Barta and Temple with polynomials for a quadratic-plus-quartic potential in a disc

(a) A particle in the unit disc, with ψ = 0 on the boundary, has H = −∇² + V with V = 2r² − 20r⁴ (ħ²/2m = 1). E₀ is its lowest energy with angular momentum ℓ = 1. Enclose E₀.
(b) As in (a), with V = 4r² − 20r⁴.
(c) As in (a), with V = 20r² − 20r⁴.

Bounds are rounded outwards (lower ones down, upper ones up), the second level without V is rounded down, and energy variances are rounded up. Gaps and percentages come from the rounded numbers as printed.

(a) Writing ψ = re^(iθ)f(r) makes f a radial function in 4 dimensions, with ∇²f = f″ + 3f′/r and weight r³.

If f > 0 inside, Barta's inequality gives E₀ ≥ inf U, where U = Hf/f.

For f = (1 − r²)(1 − 5r²/12) = 1 − 17r²/12 + 5r⁴/12, Hf = 34/3 − 8r² − 137r⁴/6 + 175r⁶/6 − 25r⁸/3, and
  (1 − r)(1 + r)(12 − 5r²)(U − 34/3) = 290r²/3 − 992r⁴/3 + 350r⁶ − 100r⁸ = r²(r² − 2/3)²(650/3 − 100r²) + 10r²/27 + 8r⁴/3 ≥ 0
so E₀ ≥ 34/3 > 11.333.

Without V the second level of this sector is j² > 49, with j the second zero of the Bessel function of order 1. As
  V + 18 = 18 + 2r² − 20r⁴ = (1 − r²)(18 + 20r²) ≥ 0
H's second level is E₁ ≥ 49 − 18 = 31 = ρ. If E₁ ≥ ρ, then (H − E₀)(H − ρ) ≥ 0, so a state of mean energy η < ρ and variance σ² gives Temple's bounds η − σ²/(ρ − η) ≤ E₀ ≤ η.

For f = 1 − 3r²/2 + r⁴/2, (H − 12)f = 8r² − 29r⁴ + 31r⁶ − 10r⁸. Averaging over the normalized measure, ⟨rⁿ⟩ = 4/(n + 4). Then
  ‖f‖² = ⟨1 − 3r² + 13r⁴/4 − 3r⁶/2 + r⁸/4⟩ = 1 − 2 + 13/8 − 3/5 + 1/12 = 13/120
  (f, (H − 12)f) = ⟨8r² − 41r⁴ + 157r⁶/2 − 71r⁸ + 61r¹⁰/2 − 5r¹²⟩ = 16/3 − 41/2 + 157/5 − 71/3 + 61/7 − 5/4 = 13/420
  ‖(H − 12)f‖² = ⟨64r⁴ − 464r⁶ + 1337r⁸ − 1958r¹⁰ + 1541r¹² − 620r¹⁴ + 100r¹⁶⟩ = 32 − 928/5 + 1337/3 − 3916/7 + 1541/4 − 1240/9 + 20 = 139/1260
so η = 12 + (13/420)/(13/120) = 86/7 and σ² = (139/1260)/(13/120) − (2/7)² = 1790/1911. Thus E₀ ≥ 86/7 − (1790/1911)/(31 − 86/7) = 62512/5109 > 12.235.

So 12.235 ≤ E₀ ≤ 12.286, a gap of 0.34% of the kinetic energy (14.9). Numerically (uncertified) E₀ ≈ 12.2687. On the same scale the lower bounds 11.333 and 12.235 miss it by 6.3% and 0.23%, and the upper by 0.12%.

(b) For f = (1 − r²)(1 − 9r²/20) = 1 − 29r²/20 + 9r⁴/20, Hf = 58/5 − 34r²/5 − 129r⁴/5 + 154r⁶/5 − 9r⁸, and
  (1 − r)(1 + r)(20 − 9r²)(U − 58/5) = 1002r²/5 − 3102r⁴/5 + 616r⁶ − 180r⁸ = r²(r² − 3/4)²(346 − 180r²) + r²(231/40 − 3r²/20) ≥ 0
so E₀ ≥ 58/5 = 11.6.

For f = (1 − r²)(1 − 11r²/20 + r⁴/8) = 1 − 31r²/20 + 27r⁴/40 − r⁶/8, Hf = 62/5 − 61r²/5 − 101r⁴/5 + 337r⁶/10 − 14r⁸ + 5r¹⁰/2, and
  (1 − r)(1 + r)(40 − 22r² + 5r⁴)(U − 12) = 16 + 256r² − 1132r⁴ + 1408r⁶ − 560r⁸ + 100r¹⁰ = (r² − 3/5)²[100r²(r² − 11/5)² + 196/5 + 360r²] + (236/125 − 4r²/5) ≥ 0
so E₀ ≥ 12.

As
  V + 16 = 16 + 4r² − 20r⁴ = (1 − r²)(16 + 20r²) ≥ 0
H's second level is E₁ ≥ 49 − 16 = 33 = ρ.

For f = 1 − 3r²/2 + r⁴/2, (H − 13)f = −1 + 23r²/2 − 65r⁴/2 + 32r⁶ − 10r⁸. Averaging over the normalized measure, ⟨rⁿ⟩ = 4/(n + 4). Then
  ‖f‖² = ⟨1 − 3r² + 13r⁴/4 − 3r⁶/2 + r⁸/4⟩ = 1 − 2 + 13/8 − 3/5 + 1/12 = 13/120
  (f, (H − 13)f) = ⟨−1 + 13r² − 201r⁴/4 + 173r⁶/2 − 297r⁸/4 + 31r¹⁰ − 5r¹²⟩ = −1 + 26/3 − 201/8 + 173/5 − 99/4 + 62/7 − 5/4 = −1/840
  ‖(H − 13)f‖² = ⟨1 − 23r² + 789r⁴/4 − 1623r⁶/2 + 7249r⁸/4 − 2310r¹⁰ + 1674r¹² − 640r¹⁴ + 100r¹⁶⟩ = 1 − 46/3 + 789/8 − 1623/5 + 7249/12 − 660 + 837/2 − 1280/9 + 20 = 19/360
so η = 13 + (−1/840)/(13/120) = 1182/91 and σ² = (19/360)/(13/120) − (1/91)² < 0.488. Thus E₀ ≥ 1182/91 − 0.488/(33 − 1182/91) > 12.9646.

So 12.9646 ≤ E₀ ≤ 12.9891, a gap of 0.17% of the kinetic energy (14.8). Numerically (uncertified) E₀ ≈ 12.98282. On the same scale the lower bounds 11.6000, 12.0000 and 12.9646 miss it by 9.3%, 6.6% and 0.12%, and the upper by 0.042%.

(c) For f = (1 − r²)(1 − r²/2) = 1 − 3r²/2 + r⁴/2, Hf = 12 + 8r² − 50r⁴ + 40r⁶ − 10r⁸, and
  (2 − r²)(U − 12) = 52r² − 60r⁴ + 20r⁶ = 20r²(r² − 3/2)² + 7r² ≥ 0
so E₀ ≥ 12.

For f = (1 − r²)(1 − 11r²/10 + 3r⁴/5) = 1 − 21r²/10 + 17r⁴/10 − 3r⁶/5, Hf = 84/5 − 104r²/5 − 166r⁴/5 + 76r⁶ − 46r⁸ + 12r¹⁰, and
  (1 − r)(1 + r)(10 − 11r² + 6r⁴)(U − 33/2) = 3 + 277r²/2 − 1225r⁴/2 + 859r⁶ − 460r⁸ + 120r¹⁰ = r²(r² − 7/12)²[120(r² − 4/3)² + 463/2] + (553/36)(r² − 5/12)² + (1727/5184 − 19r²/288) ≥ 0
so E₀ ≥ 33/2 = 16.5.

As
  V = 20r² − 20r⁴ = 20r²(1 − r²) ≥ 0
H's second level is E₁ ≥ 49 = ρ.

For f = 1 − 3r²/2 + r⁴/2, (H − 19)f = −7 + 73r²/2 − 119r⁴/2 + 40r⁶ − 10r⁸. Averaging over the normalized measure, ⟨rⁿ⟩ = 4/(n + 4). Then
  ‖f‖² = ⟨1 − 3r² + 13r⁴/4 − 3r⁶/2 + r⁸/4⟩ = 1 − 2 + 13/8 − 3/5 + 1/12 = 13/120
  (f, (H − 19)f) = ⟨−7 + 47r² − 471r⁴/4 + 295r⁶/2 − 399r⁸/4 + 35r¹⁰ − 5r¹²⟩ = −7 + 94/3 − 471/8 + 59 − 133/4 + 10 − 5/4 = −1/24
  ‖(H − 19)f‖² = ⟨49 − 511r² + 8661r⁴/4 − 9807r⁶/2 + 26401r⁸/4 − 5490r¹⁰ + 2790r¹² − 800r¹⁴ + 100r¹⁶⟩ = 49 − 1022/3 + 8661/8 − 9807/5 + 26401/12 − 10980/7 + 1395/2 − 1600/9 + 20 = 1997/2520
so η = 19 + (−1/24)/(13/120) = 242/13 and σ² = (1997/2520)/(13/120) − (5/13)² < 7.17. Thus E₀ ≥ 242/13 − 7.17/(49 − 242/13) > 18.379.

So 18.379 ≤ E₀ ≤ 18.616, a gap of 1.6% of the kinetic energy (14.7). Numerically (uncertified) E₀ ≈ 18.4033. On the same scale the lower bounds 12.000, 16.500 and 18.379 miss it by 44%, 13% and 0.17%, and the upper by 1.4%.